Glauber dynamics of the hard-core gas on the honeycomb lattice

Every site of the honeycomb lattice (each site has 3 neighbours) has a particle (●) or none (○). A configuration's weight has a factor 0 per bond with both ends occupied and 2/3 per particle. At rate 1 each site is redrawn given the rest. Bound the generator's least nonzero decay rate Δ, for all large periodic systems whose sides are multiples of 6 cells.

All bounds and ranges are rounded outwards (lower limits down, upper ones up). The percentage width comes from the printed bounds.

Dobrushin's bound. A one-site difference between two coupled copies heals at rate 1. It spreads to a neighbour no faster than its influence, the total variation by which it changes that neighbour's law. So Δ ≥ 1 − Σ influence. Throughout, outside neighbours are treated as independent, even if shared or adjacent, which only adds cases. A site's law, as one neighbour (the partner) changes, with one row for each value of its odds:
other neighbours | odds ●:○ without the partner | P(●) if the partner is ●, ○ | influence
●● | 0:1 | 0, 0 | 0
○○ | 2:3 | 0, 2/5 | 2/5
Here 1 − (3·2/5) is −1/5, so it fails.

Pairs. Minus the generator is a sum H of projectors hₓ = 1 − (conditional average over site x), which commute unless adjacent, so H² ≥ H + Σ{h,h′} over bonds. Also {h,h′} ≥ −c(h + h′), with c the two sites' maximal correlation given the rest. The largest distinct values:
their odds without each other | joint weights | c²
2:3, 2:3 | [[0,2], [2,3]] | 4²/(2·5·2·5) = 4/25
So the largest c equals the largest influence, and this gains nothing on Dobrushin.

Clusters. A semidefinite program shares the products in H² among the bonds and the connected sets of k sites, so that each set's Σb{h,h′} + Σah is ≥ 0 for every boundary. Then Δ ≥ 1 − Σa, summed over the sets that contain a site.
k | shapes | boundary cases | Δ ≥ (each a constant) | Δ ≥ (each a depends on the neighbours) | unknowns in the latter | seconds
2 | 1 | 2 | fails (≈ −0.20) | fails (≈ −0.20) | 1 | 0.01
3 | 1 | 7 | 0.0482 | 0.0482 | 5 | 0.02
4 | 2 | 15 | 0.212 | 0.212 | 11 | 0.07
5 | 2 | 33 | 0.219 | 0.219 | 21 | 0.2
Without the positive products of non-neighbours, k = 5 gives none.

Upper bound. Δ ≤ ⟨H²⟩/⟨H⟩ for any test function. Take Σεₓuₓ, with u = 1, 0 on ●, ○ and ε alternating in sign. With dₓ = hₓuₓ, the ratio is 1 + 2Σ_bonds Re(ε*ε′)⟨dd′⟩/Σ_sites |ε|²⟨d²⟩. Each average lies between its extremes over all boundary conditions of a surrounding patch:
patch | ⟨d²⟩ | ⟨dd′⟩ | Δ ≤
6 sites (0.01 s) | 0.075 to 0.21 | 0.014 to 0.0686 | 0.800
10 sites (0.02 s) | 0.075 to 0.156 | 0.014 to 0.0586 | 0.731
14 sites (0.05 s) | 0.081 to 0.156 | 0.014 to 0.0327 | 0.731
20 sites (1 s) | 0.114 to 0.156 | 0.0187 to 0.0327 | 0.641
Per cell, the last is 1 + (−6·0.0187)/(2·0.156). So 0.219 ≤ Δ ≤ 0.641, a width of 66% of the upper bound.